An acceptor in a spherical valence band without spin–orbit coupling under uniaxial strain

The Luttinger parameters are γ₁ = 1 and γ₂ = γ₃ = 0.1. With spin-1 matrices J, in effective atomic units, H = 0.7p² − 0.3(p·J)² + 0.25J_z² − 1/r. Enclose E, the lowest level with F_z = L_z + J_z = 1 and odd parity, in the 3D continuum.

Bounds are rounded outwards (lower ones down, upper ones up), and each ε up to which W ≥ 0 is proved is rounded down. Gaps and percentages come from the printed numbers.

The bands' inverse masses are 0.8 and 1.4. At p = 0 the states J_z = 1, 0, −1 have energies 0.25, 0 and 0.25, so the lowest edge is E₀ = 0. The kinetic energy is ½p·Gp for a 9×9 matrix G, whose symmetric choice has eigenvalues 0.5 (×3), 1.1 (×5) and 2. The momenta commute, so 0.3iε_abc J_c can be added to G_ab for free, which makes them 0.8 (×8) and 2.6.

The kinetic energy is at least 0.4p², and the sector's lowest Coulomb level has n = 2, so E ≥ −1/(2·0.8·2²) ≥ −0.1563. From above, the trial function r e^(−λr) with nℓ, m, spin = 2p, 1, 0 has ⟨H⟩ = 0.46λ² − 0.5λ, and λ = 0.54 gives E ≤ −0.1358.

To prove E ≥ ε, show that H − ε has no negative eigenvalue. For a share t of the kinetic energy, write H − ε = [t(p² + λ²)/2 − 1/r] + W. The bracket is diagonal in the Sturmians, which are Coulomb functions with the common exponent λ and ⟨1/r⟩ = 1. Its entries are tλn − 1, with n = radial nodes + ℓ + 1, so only the first few are negative. W is a sum of squares ‖Xψ‖². Projecting each Xψ on a few Sturmians can only lower it, and leaves a finite matrix (Bazley–Fox).

Take t = 0.79, λ = 0.64 and ε = −0.1618, so that W = ½p·(G − 0.79)p + diag(0.250008, 0.000008, 0.250008). Drop the last term, which is positive. Let c₁ to c₉ be ψ's coefficients on (nℓ, m, spin) = (2p, 1, 0), (2p, 0, 1), (3p, 1, 0), (3p, 0, 1), (4p, 1, 0), (4p, 0, 1), (4f, 2, −1), (4f, 1, 0), (4f, 0, 1). The bracket is nonnegative on all others, and on these it gives
  0.0112c₁² + 0.0112c₂² + 0.5168c₃² + 0.5168c₄² + 1.0224c₅² + 1.0224c₆² + 1.0224c₇² + 1.0224c₈² + 1.0224c₉².
Projected on n ≤ 3, the term in p·(G − t)p adds
  0.06969(c₁ + (45/49)c₂ + 0.01531c₃ − 0.3065c₅ − (9√10/98)c₆ + (45√3/49)c₇ − (18√15/49)c₈ + (27√10/98)c₉)²
  + 0.01091(c₂ − 0.08976c₃ + 0.09774c₄ − 0.05677c₅ − 0.2544c₆ + (45√3/94)c₇ − (9√15/47)c₈ + 0.4542c₉)²
  + 0.003096(c₃ + (3/97)c₄ + (√10/5)c₅ + 0.01956c₆ − (16√3/97)c₇ + 0.2555c₈ − 0.1565c₉)²
  + 0.003093(c₄ + (√10/5)c₆ − (4√3/25)c₇ + (8√15/125)c₈ − (6√10/125)c₉)²
  + 0.001600(c₅)²
  + 0.001600(c₆)²
  + 0.01248(c₇ − (16√5/65)c₈ + (4√30/65)c₉)²
  + 0.007163(c₈ − (8√6/97)c₉)²
  + 0.005394(c₉)².
The sum has the diagonal 0.0809, 0.0809, 0.520, 0.520, 1.03, 1.03, 1.22, 1.18, 1.08. Eliminating c₉ down to c₁ gives the pivots 1.08, 1.17, 1.19, 1.03, 1.03, 0.520, 0.520, 0.062, 0.029. With no negative pivots, E ≥ −0.1618.

Now every square is projected on n ≤ N + 1 and ℓ ≤ max ℓ + 1. The upper bound is Rayleigh–Ritz's on n ≤ N, with its own λ, and both are checked in interval arithmetic.
N | max ℓ | functions | λ | t | lower | upper | gap/binding | seconds, given λ
2 | 1 | 2 | 0.6 | 0.79 | −0.1444 | −0.1371 | 0.052 | 0.1
3 | 2 | 4 | 0.6 | 0.79 | −0.14222 | −0.1379 | 0.031 | 0.1
4 | 3 | 9 | 0.6 | 0.78 | −0.14179 | −0.14117 | 0.0044 | 0.2
6 | 5 | 22 | 0.6 | 0.78 | −0.141612 | −0.1415611 | 3.6e-4 | 0.2
8 | 6 | 38 | 0.6 | 0.78 | −0.141584 | −0.1415688 | 1.1e-4 | 0.2
11 | 7 | 74 | 0.6 | 0.78 | −0.1415741 | −0.14157062 | 2.5e-5 | 0.2
15 | 8 | 118 | 0.6 | 0.78 | −0.14157164 | −0.141570774 | 6.1e-6 | 0.2
21 | 9 | 220 | 0.6 | 0.78 | −0.14157098 | −0.141570787 | 1.4e-6 | 0.3
29 | 11 | 386 | 0.6 | 0.78 | −0.141570831 | −0.141570788 | 3.0e-7 | 0.7
The binding energy obeys 0.141570788 ≤ −E ≤ 0.141570831, and relative gaps use its lower end. The earlier lower bounds fall short of the best upper one by 10% (heaviest mass) and 14% (the worked projection).

Keeping only the lowest angular momenta, at N = 11 and the same λ, with t searched afresh:
max ℓ | its weight in ψ at N = 29 (uncertified) | lower | upper
1 | 0.98775 | −0.1432 | −0.1379
3 | 0.01220 | −0.1415795 | −0.141555
5 | 4.3e-5 | −0.1415741 | −0.14157058

At N = 11 and λ = 0.6, a small t leaves more Sturmians with tλn < 1, and a large t makes W ≥ 0 fail sooner:
t | 1/(tλ) | W ≥ 0 is proved up to ε = | lower
0.08 | 20.8 | −0.0144 | none found
0.2 | 8.33 | −0.0360 | −0.141640
0.4 | 4.17 | −0.0720 | −0.141603
0.78 | 2.14 | −0.1404 | −0.1415741

The best Ritz function's moments (uncertified), with the first trial's in brackets, are ⟨1/r⟩ ≈ 0.287 (0.270), ⟨r⟩ ≈ 4.38 (4.63), ⟨p²⟩ ≈ 0.335 (0.292), ⟨J_z⟩ ≈ 0.00308 (0) and ⟨J_z²⟩ ≈ 0.00728 (0).

Other levels, bounded the same way:
sector | level | lower | upper | level − E ≥ | ≤
F_z = 1, even | 1 | −0.28505 | −0.28500 | −0.14348 | −0.14342
F_z = 0, even | 1 | −0.52929 | −0.52926 | −0.38772 | −0.38768
F_z = 0, odd | 1 | −0.11405 | −0.11404 | 0.02752 | 0.02754

The sector's lowest level of H + gJ_z² is concave in g, and its slope is the mean ⟨J_z²⟩. So the chords between lower bounds at ±g and E ≤ −0.141570788 enclose that mean.
g | lower at g | lower at −g | mean ≥ | ≤
0.07 | −0.141142787 | −0.142208676 | 0.0061 | 0.0092
0.007 | −0.141520839 | −0.141622810 | 0.00713 | 0.00744
0.0008 | −0.141565020 | −0.141576668 | 0.00721 | 0.00735